The second gap of the optical superlattice −1.5 cos 2x − 2 cos 6x + 2.5 cos 8x

An atom on the infinite line has H = −d²/dx² + V with V = −1.5 cos 2x − 2 cos 6x + 2.5 cos 8x, of period π, in recoil units. Bound the gap between bands 2 and 3.

Bounds are rounded outwards (lower ones down, upper ones up). Percentages, and bounds on the gap for this V, come from the printed numbers.

V is even, so by Floquet theory gap n lies between the levels aₙ and bₙ that grow out of cos nx and sin nx. Here they are a₂ and b₂, of period π. Subdividing the period proves V ≥ v = −3.13, against −6 from the amplitudes alone.

a₂ is the second level among 1, cos 2x, cos 4x, …, where
V × 1 = −1.5 cos 2x − 2 cos 6x + 2.5 cos 8x
V cos 2x = −0.75 − 1.75 cos 4x + 1.25 cos 6x − cos 8x + 1.25 cos 10x
V cos 4x = −1.75 cos 2x + 1.25 cos 4x − 0.75 cos 6x − cos 10x + 1.25 cos 12x
V cos 6x = −1 + 1.25 cos 2x − 0.75 cos 4x − 0.75 cos 8x − cos 12x + 1.25 cos 14x
V cos 8x = 1.25 − cos 2x − 0.75 cos 6x − 0.75 cos 10x − cos 14x + 1.25 cos 16x
Twice the mean of f(H − E)g, for f and g up to cos 8x, is the matrix

  [−2E, −1.5, 0, −2, 2.5]
  [−1.5, 4 − E, −1.75, 1.25, −1]
  [0, −1.75, 17.25 − E, −0.75, 0]
  [−2, 1.25, −0.75, 36 − E, −0.75]
  [2.5, −1, 0, −0.75, 64 − E]

At E = 3.95 its pivots in Gaussian elimination (exact in sign) are −7.90, 0.335, 4.15, 10.1 and −0.446. As two are negative, min–max gives a₂ < 3.95. On the omitted waves H − E ≥ q² + v − E, where q ≥ 10 is the wave number. So the Schur complement is at least the matrix minus Σ uuᵀ/(q² + v − E), with u each wave's column of couplings. For the lower bound take E = 3.937:

omitted | u | denominator
cos 10x | (0, 1.25, −1, 0, −0.75) | 100 − 3.13 − 3.937 = 92.933
cos 12x | (0, 0, 1.25, −1, 0) | 144 − 3.13 − 3.937 = 136.933
cos 14x | (0, 0, 0, 1.25, −1) | 196 − 3.13 − 3.937 = 188.933
cos 16x | (0, 0, 0, 0, 1.25) | 256 − 3.13 − 3.937 = 248.933

The entries that change are
(2, 2): 0.063 − 1.5625/92.933 ≈ 0.046187
(2, 3): −1.75 + 1.25/92.933 ≈ −1.736549
(2, 5): −1 + 0.9375/92.933 ≈ −0.989912
(3, 3): 13.313 − 1/92.933 − 1.5625/136.933 ≈ 13.290829
(3, 4): −0.75 + 1.25/136.933 ≈ −0.740871
(3, 5): 0 − 0.75/92.933 ≈ −0.008070
(4, 4): 32.063 − 1/136.933 − 1.5625/188.933 ≈ 32.047427
(4, 5): −0.75 + 1.25/188.933 ≈ −0.743384
(5, 5): 60.063 − 0.5625/92.933 − 1/188.933 − 1.5625/248.933 ≈ 60.045378

The pivots become −7.87, 0.332, 4.21, 10.1 and 0.568. As only one is negative, a₂ ≥ 3.937.

b₂ is the lowest level among sin 2x, sin 4x, sin 6x, …, where
V sin 2x = 0.25 sin 4x − 1.25 sin 6x − sin 8x + 1.25 sin 10x
V sin 4x = 0.25 sin 2x − 1.25 sin 4x − 0.75 sin 6x − sin 10x + 1.25 sin 12x
V sin 6x = −1.25 sin 2x − 0.75 sin 4x − 0.75 sin 8x − sin 12x + 1.25 sin 14x
V sin 8x = −sin 2x − 0.75 sin 6x − 0.75 sin 10x − sin 14x + 1.25 sin 16x
V sin 10x = 1.25 sin 2x − sin 4x − 0.75 sin 8x − 0.75 sin 12x − sin 16x + 1.25 sin 18x
Up to sin 10x the matrix is

  [4 − E, 0.25, −1.25, −1, 1.25]
  [0.25, 14.75 − E, −0.75, 0, −1]
  [−1.25, −0.75, 36 − E, −0.75, 0]
  [−1, 0, −0.75, 64 − E, −0.75]
  [1.25, −1, 0, −0.75, 100 − E]

At E = 3.913 its pivots are 0.0870, 10.1, 13.3, 28.8 and −1.77. As one is negative, b₂ < 3.913. For the lower bound take E = 3.912:

omitted | u | denominator
sin 12x | (0, 1.25, −1, 0, −0.75) | 144 − 3.13 − 3.912 = 136.958
sin 14x | (0, 0, 1.25, −1, 0) | 196 − 3.13 − 3.912 = 188.958
sin 16x | (0, 0, 0, 1.25, −1) | 256 − 3.13 − 3.912 = 248.958
sin 18x | (0, 0, 0, 0, 1.25) | 324 − 3.13 − 3.912 = 316.958

The entries that change are
(2, 2): 10.838 − 1.5625/136.958 ≈ 10.8266
(2, 3): −0.75 + 1.25/136.958 ≈ −0.7409
(2, 5): −1 + 0.9375/136.958 ≈ −0.9932
(3, 3): 32.088 − 1/136.958 − 1.5625/188.958 ≈ 32.0724
(3, 4): −0.75 + 1.25/188.958 ≈ −0.7434
(3, 5): 0 − 0.75/136.958 ≈ −0.0055
(4, 4): 60.088 − 1/188.958 − 1.5625/248.958 ≈ 60.0764
(4, 5): −0.75 + 1.25/248.958 ≈ −0.7450
(5, 5): 96.088 − 0.5625/136.958 − 1/248.958 − 1.5625/316.958 ≈ 96.0749

The pivots become 0.0880, 10.1, 13.5, 29.6 and 3.75. As none is negative, b₂ ≥ 3.912.

So 0.024 ≤ a₂ − b₂ ≤ 0.038. With other numbers of waves in each sector:

waves | b₂ | a₂ | uncertainty/gap | time
2 | [3.906, 3.995] | [3.81, 4.27] | 2197% | 2 ms
3 | [3.910, 3.947] | [3.92, 4.05] | 668% | 2 ms
4 | [3.912, 3.930] | [3.935, 3.980] | 252% | 3 ms
5 | [3.912668, 3.912703] | [3.937, 3.950] | 52% | 2 ms
6 | [3.912669, 3.912680] | [3.93765, 3.93801] | 1.5% | 2 ms
7 | [3.9126691, 3.9126748] | [3.937659, 3.937698] | 0.18% | 2 ms
8 | [3.91266919, 3.91267007] | [3.9376602, 3.9376667] | 0.030% | 2 ms
9 | [3.91266919, 3.91266921] | [3.93766029, 3.93766079] | 0.0021% | 3 ms
10 | [3.91266919, 3.91266920] | [3.93766030, 3.93766032] | 0.00012% | 3 ms

The gap therefore lies in [0.02499110, 0.02499113].

Perturbatively, a₂ − b₂ is about twice the amplitude for scattering from wave number −2 to 2. Keeping only forward steps:
−2 → 0 → 2: (−0.75)×(−0.75)/4 ≈ 0.1406
Twice that is about 0.281, which is 11.2 times the true value.

Changing one amplitude:

amplitude of cos 8x | a₂ − b₂
−2.5 | [0.0317, 0.0318]
0 | [0.0284, 0.0285]
1.25 | [0.0267, 0.0268]
2.5 | [0.0249, 0.0250]
5 | [0.0215, 0.0216]
7.5 | [0.0182, 0.0183]